A strict-correlation bound on the ground state of two electrons hopping on 8 sites in a row

A finite lattice model has two spin-polarized electrons, at most one per site. The sites are at A 0, B 1, C 2, D 3, E 4, F 5, G 6, H 7. The Coulomb pair energy 36/r is rounded to w = 36, 18, 12, 9, 7, 6, 5 at distances r = 1, 2, 3, 4, 5, 6, 7. A trap 11r² around D gives the rounded site energies v = A 99, B 44, C 11, D 0, E 11, F 44, G 99, H 176. With n_i counting the particles on site i, the Hamiltonian is Ĥ = T + Σ v_i n_i + W, where W is the total repulsion and T hops with amplitude −t = −3 along the bonds AB, BC, CD, DE, EF, FG, GH. E₀ is its lowest eigenvalue.

Bounds are rounded outwards (lower ones down, upper ones up). Gaps come from the printed numbers.

The pair energies are
   B  C  D  E  F  G  H
A 36 18 12  9  7  6  5
B    36 18 12  9  7  6
C       36 18 12  9  7
D          36 18 12  9
E             36 18 12
F                36 18
G                   36

Upper bounds. Without hopping, the best configuration (list of occupied sites) is CE, with repulsion 18 and site energy 22, so E₀ ≤ 40. A trial vector from diagonalizing 28 states gives E₀ ≤ 37.379, with ⟨n⟩ = A 2×10⁻⁵, B 0.01, C 0.90, D 0.18, E 0.90, F 0.01, G 2×10⁻⁵, H 7×10⁻⁹. Gaps are relative to the 2.621 that hopping gains.

Lower bounds. For any potential u, Ĥ = (T + Σ (v_i + u_i) n_i) + (W − Σ u_i n_i). The first part describes free fermions, and is at least the sum of its lowest filled levels, which are rounded down here. The second is classical, and is at least its minimum over the 28 configurations.
1. Take u = 0. The filled levels sum to −1.468 + 10.728 = 9.260. The classical minimum is 5, at AH. So E₀ ≥ 14.260 (gap 882%).
2. Take u = −v, which leaves bare hopping. The filled levels sum to −5.639 − 4.597 = −10.236. The classical minimum is 18 + 22 = 40, at CE. So E₀ ≥ 29.764 (gap 291%).
3. Take the mean field of the trial occupations, Σ_{j≠i} w_ij ⟨n_j⟩, rounded and shifted: u = (8, 28, 4, 46, 4, 28, 8, 0). The filled levels sum to 14.276 + 14.842 = 29.118. The classical minimum is 18 − 74 = −56, at BD (tied with DF). So E₀ ≥ −26.882 (gap 2452%).
4. Maximize over u, which is Kohn–Sham theory with the strictly correlated functional, and round: u = (5, 11, 29, 47, 29, 11, 5, 0). The filled levels sum to 37.570 + 39.417 = 76.987. The classical minimum is 12 − 52 = −40, at AD (tied with BD, CD, CE, DE, DF and DG). So E₀ ≥ 36.987 (gap 15%).

Before u is rounded, mixtures of the free ground states and of the classical minima share one density, A 0.0001, B 0.03, C 0.89, D 0.16, E 0.89, F 0.03, G 0.0001, H ≈0 (uncertified). The determinant of the filled levels is itself a trial state, with energy at most 37.7. The gap of 0.392 has two sources: the trial vector lies 0.163 above step 4's sum of levels and 0.229 above its classical minimum. Seven of the vector's likeliest configurations are
configuration | repulsion W | Σu | W − Σu above its minimum | probability
CE | 18 | 58 | 0 | 0.8030
DE | 36 | 76 | 0 | 0.0867
CD | 36 | 76 | 0 | 0.0867
CF | 12 | 40 | 12 | 0.0094
BE | 12 | 40 | 12 | 0.0094
DF | 18 | 58 | 0 | 0.0023
BD | 18 | 58 | 0 | 0.0023

Changing the hopping, with u optimized anew and each gap relative to that hopping's gain:
t | E₀ ≥, with u = 0 | E₀ ≥, best u | E₀ ≤ | gap
1 | 15.7 | 39.595 | 39.652 | 16%
2 | 15.1 | 38.516 | 38.715 | 15%
3 | 14.2 | 36.987 | 37.379 | 15%
8 | 6.6 | 26.26 | 27.88 | 13%
20 | −20.2 | −5.69 | −2.22 | 8.2%
80 | −198.7 | −189.27 | −186.33 | 1.3%